Ground state of 5 logarithmic charges on the interval (−1, 2) beside 3 fixed charges

5 classical unit charges move on the interval (−1, 2), with the pair energy −ln|x − x′|. Each also has the energy U(x) = −(1/2) ln|x + 1| − 5 ln|x| − 5 ln|x − 2|, from a charge 1/2 fixed at −1, a charge 5 fixed at 0 and a charge 5 fixed at 2. Find the lowest energy E₀, and how many charges lie on each side of 0.

Bounds, including the cost of any other n, are rounded outwards (lower ones down, upper ones up). Gaps come from the printed bounds.

With the order fixed, and the number n of charges left of 0, every term is convex, so the energy lies above its tangent plane and a stationary point is that sector's minimum. Following Stieltjes, let y = Π(x − x_i). The force on x_i from the other mobile charges is y″/(2y′), and must equal U′ = −(1/2)/(x + 1) − 5/x − 5/(x − 2). So (x³ − x² − 2x)y″ + (21x² − 2x − 20)y′ vanishes at all 5 zeros of y, and is a multiple of y. The leading power fixes the factor as 125x + λ, with λ still free.

Moving 125xy to the left leaves a tridiagonal eigenvalue problem for λ:
1 ↦ −125x
x ↦ −104x² − 2x − 20
x² ↦ −81x³ − 6x² − 44x
x³ ↦ −56x⁴ − 12x³ − 72x²
x⁴ ↦ −29x⁵ − 20x⁴ − 104x³
x⁵ ↦ −30x⁵ − 140x⁴
The leading minors of λ minus this matrix, by the three-term recursion, are
λ
λ² + 2λ − 2500
λ³ + 8λ² − 7064λ − 15000
λ⁴ + 20λ³ − 12800λ² − 111432λ + 14400000
λ⁵ + 40λ⁴ − 18224λ³ − 414024λ² + 53312096λ + 375360000
λ⁶ + 70λ⁵ − 21084λ⁴ − 1041944λ³ + 92859376λ² + 2427136800λ − 47203200000

The last has 6 real roots. Each gives a y with a different n, as isolating its zeros in interval arithmetic shows, so every sector is covered. Σx and E use the unrounded zeros.
λ | Σx | zeros | n | E, at least
−140.981 | −3.827 | −0.985, −0.921, −0.809, −0.654, −0.458 | 5 | 2.2923
−87.88 | −1.996 | −0.981, −0.903, −0.763, −0.561, 1.212 | 4 | −4.8197
−36.74 | −0.232 | −0.976, −0.874, −0.684, 0.948, 1.354 | 3 | −7.603194
13.677 | 1.506 | −0.967, −0.818, 0.746, 1.104, 1.441 | 2 | −6.1939
64.654 | 3.264 | −0.945, 0.59, 0.905, 1.21, 1.504 | 1 | −0.4807
117.271 | 5.078 | 0.472, 0.744, 1.018, 1.29, 1.554 | 0 | 9.9383
Each sector attains its E, so −7.603194 ≤ E₀ ≤ −7.603193, with n = 3. Any other n costs at least 1.4 more. For n = 3, y ≈ x⁵ + 0.2324x⁴ − 2.431x³ − 1.041x² + 1.375x + 0.7485.

Cluster bounds, for comparison. Averaging over all subsets of m charges, E is 20/(m(m − 1)) times the mean energy of a subset in the weaker field tU, with t = (m − 1)/4. The same equation gives a subset's minimum. The last column is the gap per pair, relative to the unit coupling.
m | t | best positions | minimum | factor | lower bound | gap
2 | 1/4 | −0.944, 1.201 | −1.72758 | 10 | −17.276 | 97%
3 | 1/2 | −0.968, −0.72, 1.209 | −3.26711 | 10/3 | −10.891 | 33%
4 | 3/4 | −0.968, −0.784, 0.895, 1.366 | −5.30874 | 5/3 | −8.848 | 12%